Bazley's bounds for two particles on a 4-sphere, with inverse-quartic repulsion

Two spin-½ fermions on the surface of a 4-sphere in ℝ⁵ have H = −½(∇₁² + ∇₂²) + V, with V = 20/r⁴ along the chord r, for unit radius. E is the second level of symmetry ¹Fᵉ, whose states are functions of r times (ζ₁z₂ − ζ₂z₁)(ζ₁² − ζ₂²), with ζ = x + iy.

Bounds are rounded outwards (lower ones down, upper ones up). Gaps come from the printed numbers.

Write the state as f(r) times the free state with orbital momenta 1 and 3. On f, H = 11 + K + V, and means ⟨…⟩ have the weight r⁷(4 − r²)³ on [0, 2]. Here Krᵏ = ¼k(k + 14) rᵏ − k(k + 6) rᵏ⁻², so Kr² = −16 + 8r². ⟨Krᵏ⟩ = 0 gives ⟨r⁻⁴⟩ = 7/16, ⟨r⁻²⟩ = 7/12, ⟨r²⟩ = 2, ⟨r⁴⟩ = 40/9, ⟨r⁶⟩ = 32/3 and ⟨r⁸⟩ = 896/33.

K has eigenfunctions f₀ = 1 and f₁ = 1 − (1/2)r², at 0 and 8, and ⟨f₁²⟩ = ⟨1 − r² + (1/4)r⁴⟩ = 1 − 2 + 10/9 = 1/9. If P projects on the first n, Schwarz's inequality gives Bazley's V ≥ P(PV⁻¹P)⁻¹P. K plus this smaller operator is an n × n matrix with all other levels untouched, so its levels are lower bounds. V⁻¹ = r⁴/20 needs
⟨f₀|r⁴|f₀⟩ = ⟨r⁴⟩ = 40/9
⟨f₀|r⁴|f₁⟩ = ⟨r⁴ − (1/2)r⁶⟩ = 40/9 − 16/3 = −8/9
⟨f₁|r⁴|f₁⟩ = ⟨r⁴ − r⁶ + (1/4)r⁸⟩ = 40/9 − 32/3 + 224/33 = 56/99.
Normalized, V⁻¹ ≈ [[0.2222, −0.1333], [−0.1333, 0.2545]], which is inverted before rounding.
For n = 2, inverting and adding K gives [[6.5625, 3.4375], [3.4375, 13.7292]], with second eigenvalue 10.14585 + √(3.58335² + 3.4375²) ≈ 15.111 < 18, so E − 11 ≥ 15.111.

From above, ⟨1/r⁴ − (1/2)/r²⟩ = 7/16 − 7/24 = 7/48 and ⟨1/r⁴ − 1/r² + 1/4⟩ = 7/16 − 7/12 + 1/4 = 5/48 give the Ritz matrix [[8.750, 8.750], [8.750, 26.750]], with second eigenvalue 17.75 + √(9² + 8.750²) ≈ 30.302. Here are the bounds on E − 11, with gaps relative to V's shift of this level, about 8.29.
n | lower | upper | gap
2 | 15.111 | 30.303 | 183%
3 | 16.259 | 16.435 | 2.1%
4 | 16.264 | 16.349 | 1.0%
8 | 16.29392 | 16.29412 | 0.0024%
16 | 16.29406117 | 16.29406146 | 3.5×10⁻⁶%
32 | 16.29406140407 | 16.29406140411 | 4.8×10⁻¹⁰%
Altogether 27.29406140407 ≤ E ≤ 27.29406140411.